Second-order bounds on the spin population of H in HNF

HNF lies in the yz plane, with z pointing from N to F and H on the +y side. It has N–H = 1.04 Å, N–F = 1.36 Å and ∠HNF = 100°. Ĥ is the Coulomb Hamiltonian of 13 electrons (4 more are frozen) in 9 orbitals: 3a′² 4a′² 5a′² 1a″² 6a′² 7a′² 2a″¹ of Hartree–Fock (ROHF) in cc-pVDZ, and the 2 virtual combinations closest to the STO-3G space. Its rounded integrals define a finite-basis problem, not the continuum one. Energies are in Eh, with totals counted from E(ROHF) = −154.359 Eh. The spin-averaged Fock levels are 3a′ −1.646 (82% on F), 4a′ −1.083 (59% on N), 5a′ −0.746 (60% on F), 1a″ −0.690 (94% on F), 6a′ −0.675 (68% on F), 7a′ −0.511 (63% on N), 2a″ −0.184 (94% on N), 8a′ 0.416 (64% on N) and 9a′ 0.525 (59% on H). Percentages are uncertified weights of orbitals on atoms and, below, of vectors in excitations i → a of the ROHF determinant (only the largest are listed).

ψ is the lowest of 910 ²A″ states (in Cs), and A is the spin population of H, n↑ − n↓ on that atom for the largest S_z. Operators are projected on these states. Atomic orbitals are the valence STO-3G functions, projected on the active orbitals and Löwdin-orthogonalized. Enclose ⟨A⟩ in ψ with a width quadratic in the error of the trial states φ: Ritz vectors in the Hartree–Fock determinant's Krylov spaces. A sharp floor under the second level may be used. Bounds are rounded outwards. Widths are taken from the printed bounds; other table entries, intermediate steps and diagnostics use unrounded values.

As exceptions, shares of the width and ratios quoted in the text come from the printed numbers. The bound s on the sine of φ's angle to ψ is rounded up.

The one-electron matrix of n↑ has the rounded eigenvalues 0 (×8), 1. Filling the unrounded ones from either end with 7 up spins and 6 down spins gives A₋ = −1 ≤ A ≤ A₊ = 1. The second ²A″ level (80% 1a″ → 2a″), rounded down, is β = 0.258. A verified Cholesky factorization of Ĥ − β plus a rank-one term proves that only ψ lies below it (this step needs the whole matrix, and is not timed below). Let E and a be the means in φ, r = (Ĥ − E)φ, σ = ‖r‖ and f = (A − a)φ. By Temple and Eckart, the sine of φ's angle to ψ is at most s = σ/√(σ² + (β − E)²).

For x ⊥ φ, subtracting [Ĥ, |x⟩⟨φ| − |φ⟩⟨x|] from A leaves ⟨A⟩ unchanged since ψ is an eigenstate (the hypervirial theorem). In φ, the mean becomes a′ = a − 2⟨r, x⟩ and the spread ρ = ‖f − Kx‖, where K is Ĥ − E projected off φ. Splitting ψ along and across φ then puts ⟨A⟩ between a′ ∓ 2sρ + s²(A∓ − a′ ∓ 2σ‖x‖), and solving Kx ≈ f removes the term linear in s.

Krylov 8 has E = −0.0710 and σ = 0.01495, so s = 0.01495/√(0.01495² + 0.3290²) < 0.0455. It has a = −0.03865, ‖f‖ = 0.4096 and ⟨r, f⟩ = −0.000599. On f, K has mean 0.75089 and root mean square 0.80107, so the best multiple is x = (0.75089/0.80107²) f = 1.17 f, with ρ = 0.4096×√(1 − (0.75089/0.80107)²) ≈ 0.143. With x minimizing ρ among m vectors f, Kf, …:
m | ms | ρ | ‖x‖ | a′ | 2sρ | lower | upper
0 | – | 0.410 | 0 | −0.03865 | 0.0372 | −0.078 | 0.001
1 | 9 | 0.143 | 0.479 | −0.03725 | 0.0130 | −0.053 | −0.022
2 | 26 | 0.0602 | 0.584 | −0.03707 | 0.00546 | −0.045 | −0.029
4 | 40 | 0.0220 | 0.616 | −0.03707 | 0.00199 | −0.0411 | −0.0329
8 | 58 | 0.00374 | 0.623 | −0.03707 | 0.000340 | −0.0395 | −0.0345
16 | 83 | 0.000212 | 0.624 | −0.03702 | 1.93×10⁻⁵ | −0.0391 | −0.0348
32 | 120 | 2.74×10⁻⁷ | 0.624 | −0.03702 | 2.49×10⁻⁸ | −0.0391 | −0.0348

At m = 16 the bounds are −0.03702 − 1.93×10⁻⁵ − 0.00206×(0.963 + 0.019) and −0.03702 + 1.93×10⁻⁵ + 0.00206×(1.037 + 0.019). The two terms in ρ are then 0.90% of the width, against 94% at m = 0. The last x is 46% 7a′ → 9a′, 22% 5a′ → 9a′ and 18% 4a′ → 9a′, and its largest contributions to a′ − a are 0.00082 (4a′ → 9a′), 0.00049 (5a′ → 9a′) and 0.00035 (6a′ → 9a′).

Diagonalization gives −0.037010, from which these errors are counted. Each row uses the first m within 15% of its best width (before clipping to A's range), and the last column divides its width by 0.0370, the distance from ROHF's 0 to the uncertified true −0.0370 (A₋ or A₊ marks a bound no better than that):
φ | dimension | σ | s | error of a | of the last a′ | width at m = 0 | m used | lower | upper | relative width
ROHF | 1 | 0.349 | 0.804 | 0.037 | −0.0029 | 2.0 | 2 | A₋ | A₊ | 54
Krylov 2 | 2 | 0.135 | 0.391 | 0.022 | −0.00072 | 0.97 | 4 | −0.24 | 0.18 | 11
Krylov 4 | 4 | 0.0416 | 0.127 | 0.0076 | −0.00017 | 0.26 | 8 | −0.055 | −0.018 | 1.0
Krylov 6 | 6 | 0.0269 | 0.0816 | 0.00083 | −3.2×10⁻⁵ | 0.15 | 8 | −0.045 | −0.029 | 0.43
Krylov 8 | 8 | 0.0150 | 0.0455 | −0.0016 | −7.0×10⁻⁶ | 0.079 | 16 | −0.0391 | −0.0348 | 0.12
Krylov 12 | 12 | 0.00384 | 0.0117 | −0.00065 | −6.8×10⁻⁷ | 0.021 | 16 | −0.03715 | −0.03686 | 0.0078
Krylov 16 | 16 | 0.000749 | 0.00228 | −9.7×10⁻⁵ | −2.7×10⁻⁸ | 0.0038 | 16 | −0.037016 | −0.037003 | 0.00035

From Krylov 2 to Krylov 16, s falls 170-fold, the plain width 260-fold and the corrected one 32000-fold. ⟨A⟩ is negative, as Krylov 4 is the first to prove, which no single ROHF determinant can reproduce. Of the uncertified shift, −0.0370, changes of spin occupation (chiefly 4a′ +0.002, 1a″ +0.013, 2a″ −0.019 and 8a′ +0.004) supply 0.0009. The other −0.0379 is off-diagonal, A_pq times the spin density matrix, with its largest terms from 4a′–9a′ (2×0.310×(−0.0349) ≈ −0.022), 5a′–9a′ (2×0.244×(−0.0137) ≈ −0.0067) and 7a′–9a′ (2×0.238×(−0.00995) ≈ −0.0047).

Changing ∠HNF from 100°, with new orbitals, Krylov 16 gives:
∠HNF | ROHF | range | s | m | ρ | a′ | lower | upper
90° | 0 | [−1, 1] | 0.0022 | 32 | 3.9×10⁻⁷ | −0.0375115 | −0.0375159 | −0.0375069
120° | 0 | [−1, 1] | 0.0026 | 16 | 0.00019 | −0.037314 | −0.037322 | −0.037306
140° | 0 | [−1, 1] | 0.0040 | 32 | 1.1×10⁻⁶ | −0.039776 | −0.039791 | −0.039759
160° | 0 | [−1, 1] | 0.015 | 16 | 0.00071 | −0.04393 | −0.04417 | −0.04367

So ⟨A⟩ is higher at 100° than at any other value shown.